Two equal rooms joined by two doors

The hard box 0 < x < 18, 0 < y < 11 has a thin hard wall at x = 9, open for 0 < y < 3 and 8 < y < 10. Bound the lowest levels of the continuum −∇².

Bounds, including those on the lowest level's shift, are rounded outwards (lower ones down, upper ones up). Gaps and the shift come from the printed numbers.

Without the wall, the first levels are 445π²/39204 = 0.1120 and 202π²/9801 = 0.2034139. With the doors shut, the first is 202π²/9801 = 0.2034139. At energy E, the mode sin qy with q = mπ/11 has κ = √(q² − E), and with unit value at the wall and zero at both ends, its slope drops there by D = 2κ coth 9κ.

Weinstein's method lowers the levels by relaxing ψ = 0 on the wall to the single condition ∫gψ dy = 0. Take g = 12 on (3, 3.25), 5 on (3.25, 7.75), 11 on (7.75, 8), 6 on (10, 10.25) and 1 on (10.25, 11), so that G = ∫g sin qy dy = [12 cos(3q) − 7 cos(13q/4) + 6 cos(31q/4) − 11 cos(8q) + 6 cos(10q) − 5 cos(41q/4) − cos(11q)]/q. At E = 0.197:

m | κ | D | G | G²/D ≤
1 | 0.339754i | −8.089 | 25.910 | −82.99
2 | 0.35954 | 0.7213 | −0.632 | 0.56
3 | 0.7329 | 1.466 | −7.114 | 34.53
4 | 1.0526 | 2.105 | −1.663 | 1.32
5 | 1.3573 | 2.715 | −4.261 | 6.69
6 | 1.655 | 3.310 | −2.103 | 1.34
7 | 1.9493 | 3.899 | 6.610 | 11.21
8 | 2.2413 | 4.483 | −1.660 | 0.62
9 | 2.532 | 5.064 | 5.370 | 5.70
10 | 2.8213 | 5.643 | −1.302 | 0.31

The later terms add at most 13.62, for a total of at most −7.09. A negative total means that the constraint removes the one level below E, so λ₁ ≥ 0.197. From above, let ψ solve −∇²ψ = Eψ in each room. Across the doors it is piecewise linear, with 0 at the ends and 6 at 1.5, 6 at 2.5, 5 at 8.5, 5 at 9 and 4 at 9.5. Its transform is F = [4 sin(3q/2) + 12 sin(5q/2) − 12 sin(3q) − 10 sin(8q) + 10 sin(17q/2) + 2 sin(9q) + 6 sin(19q/2) − 8 sin(10q)]/q². At E = 0.199:

m | κ | D | F | F²D ≤
1 | 0.342685i | −11.92 | 9.342 | −1040
2 | 0.35675 | 0.7158 | 3.048 | 7
3 | 0.7315 | 1.463 | 16.540 | 401
4 | 1.0517 | 2.103 | 3.764 | 30
5 | 1.3565 | 2.713 | 5.851 | 93
6 | 1.6545 | 3.309 | 2.520 | 22
7 | 1.949 | 3.898 | −5.574 | 122
8 | 2.241 | 4.482 | 1.231 | 7
9 | 2.5314 | 5.063 | −4.743 | 114
10 | 2.821 | 5.642 | 0.632 | 3

The later terms add at most 121, for a total of at most −120. This has the sign of ∫|∇ψ|² − Eψ², so λ₁ ≤ 0.199. With several functions of each kind the sums become matrices, whose negative eigenvalues count the levels. The first row below starts afresh, with a constant g on each piece of wall and a single hat function in each door, and later rows subdivide these, most finely near the wall's tips. Levels that the first row already fixes to within 0.05% are left out.

functions g, ψ | λ₁ | λ₃ | λ₅ | λ₁'s gap/shift | time
2, 2 | 0.1964 to 0.1997 | 0.363 to 0.436 | 0.530 to 0.551 | 59% | 0.1 s
9, 8 | 0.19754 to 0.19811 | 0.4278 to 0.4306 | 0.5394 to 0.5426 | 10% | 0.2 s
18, 16 | 0.19772 to 0.19788 | 0.4291 to 0.4298 | 0.5405 to 0.5414 | 2.9% | 0.3 s
37, 34 | 0.197789 to 0.197803 | 0.4294 to 0.4296 | 0.5408 to 0.5410 | 0.25% | 0.5 s

The shift of λ₁ from the shut room is 0.005610 to 0.005625, and the table divides by the first. This shift is also the splitting from the lowest odd state, since that ignores the doors.